Diffusion coefficient of a two-lane exclusion process

Each site of an infinite chain is a rung, with no particle (0), one in the upper (U) or lower (L) lane, or both (2). Strings of adjacent sites change at these rates:
U0 ⇌ 0U: 2 both ways
UL ⇌ 02: 4 both ways
20 ⇌ LU: 4 both ways
2L ⇌ L2: 8 both ways
U ⇌ L: 1 forward, 1/6 back
In equilibrium the sites are independent, and 0, U, L, 2 have probabilities 1/4, 1/12, 1/2, 1/6. Particles are conserved, so there is no gap: if nothing else is conserved, hydrodynamics predicts that a wave of small wave number k relaxes at the rate Dk². Bound the Green–Kubo coefficient D.

Bounds are rounded outwards (lower ones down, upper ones up). Percentages come from the printed bounds, and the one after “at least” is rounded down.

The density is 11/12, and the particle number's variance per site is χ = 59/144. By the Varadhan–Spohn formula, Dχ is the infimum of ΣPc(d + δG)². The sum is over the forward moves, of probability P, rate c and particle displacement d, and δG is the change in any weighted count G of local patterns. G = 0 gives Dχ ≤ (1/48)(2) + (1/24)(4) + (1/24)(4) + (1/12)(8) = 25/24, so D ≤ 150/59.

Upper bounds. Let N count a pattern, with * for any site. Scaling one count optimally removes b²/A, where b = ΣPc·d·δG and A = ΣPc·δG². For G = N(2L) − N(L2), the flux Pc splits by (d, δG), apart from (0, 0), as (0, −1): 5/432, (0, 1): 5/432, (1, −2): 2/27, (1, −1): 8/27, (1, 0): 97/216, (1, 1): 2/9. The distinct gains from a pattern of up to 2 sites that contains no 0, alone or less its mirror image:
G | b | A | D ≤
N(UL) | 1/144 | 19/48 | 2.543
N(U2) | −5/144 | 49/432 | 2.517
N(L2) | 1/9 | 11/24 | 2.477
N(LU) − N(UL) | −1/72 | 337/864 | 2.542
N(2U) − N(U2) | 5/72 | 101/432 | 2.493
N(2L) − N(L2) | −2/9 | 181/216 | 2.399
Together, N(2L) − N(L2), N(LU) − N(UL) and N(2U) − N(U2) have A = [[724,238,−180], [238,337,−168], [−180,−168,202]]/864 and b = (−2/9, −1/72, 5/72). The weights −A⁻¹b = (0.297, −0.325, −0.303) remove b·A⁻¹b, and give D ≤ 2.342.

Lower bounds. Take other reversible rates a, of either sign, on the same moves, such that forward minus backward rates in a window equal h(window less its last site) − h(window less its first). Then ΣPa·δG = 0 for every G, and Cauchy–Schwarz gives Dχ ≥ (ΣPad)²/Σ(Pa²/c).
With each rule padded to 2 sites (an odd extra site goes on the right), take a = 1 for U0→0U, 1 for UL→02, 1 for 20→LU, 1 for 2L→L2, and otherwise 0. Then h = [U] + [2], where brackets test a pattern. So Dχ ≥ (3/16)²/(1/24), and D ≥ 243/118.
With each rule padded to 3 sites (an odd extra site goes on the right), take a = 95 for U00→0U0, 95 for U0U→0UU, 95 for U0L→0UL, 95 for U02→0U2, 137 for UL0→020, 137 for ULU→02U, 137 for ULL→02L, 137 for UL2→022, 137 for 200→LU0, 137 for 20U→LUU, 137 for 20L→LUL, 137 for 202→LU2, 144 for 2L0→L20, 144 for 2LU→L2U, 144 for 2LL→L2L, 144 for 2L2→L22, −36 for 0UU→0LU, −36 for 0UL→0LL, −42 for 0U2→0L2, 36 for UU0→UL0, −6 for UU2→UL2, 36 for LU0→LL0, −6 for LU2→LL2, 42 for 2U0→2L0, 6 for 2UU→2LU, 6 for 2UL→2LL, and otherwise 0. Then h = 95[U*] + 36[UU] + 36[UL] + 42[U2] − 6[LU] − 6[LL] − 7[L2] + 137[2*]. So Dχ ≥ (1219/48)²/(71555/96), and D ≥ 2.111.

Optimizing over all patterns, or all such rates, within a window:
sites | independent choices of a | D ≥ | D ≤ | seconds
2 | 1 | 2.059 | 2.342 | <0.01
3 | 3 | 2.133 | 2.279 | 0.08
4 | 15 | 2.149 | 2.253 | 0.6
5 | 59 | 2.181 | – | 1

So 2.181 ≤ D ≤ 2.253, a width of 3.2% of the upper bound. The uncorrelated estimate G = 0 is too high by at least 12%. With the same rates at other densities (a on 4 sites, G on 3):
density | bound from G = 0 | D ≥ | D ≤
67/308 | 0.5252 | 0.4698 | 0.4818
1/2 | 1.070 | 0.8947 | 0.9400
19/14 | 4.631 | 4.215 | 4.377
129/76 | 5.992 | 5.769 | 5.862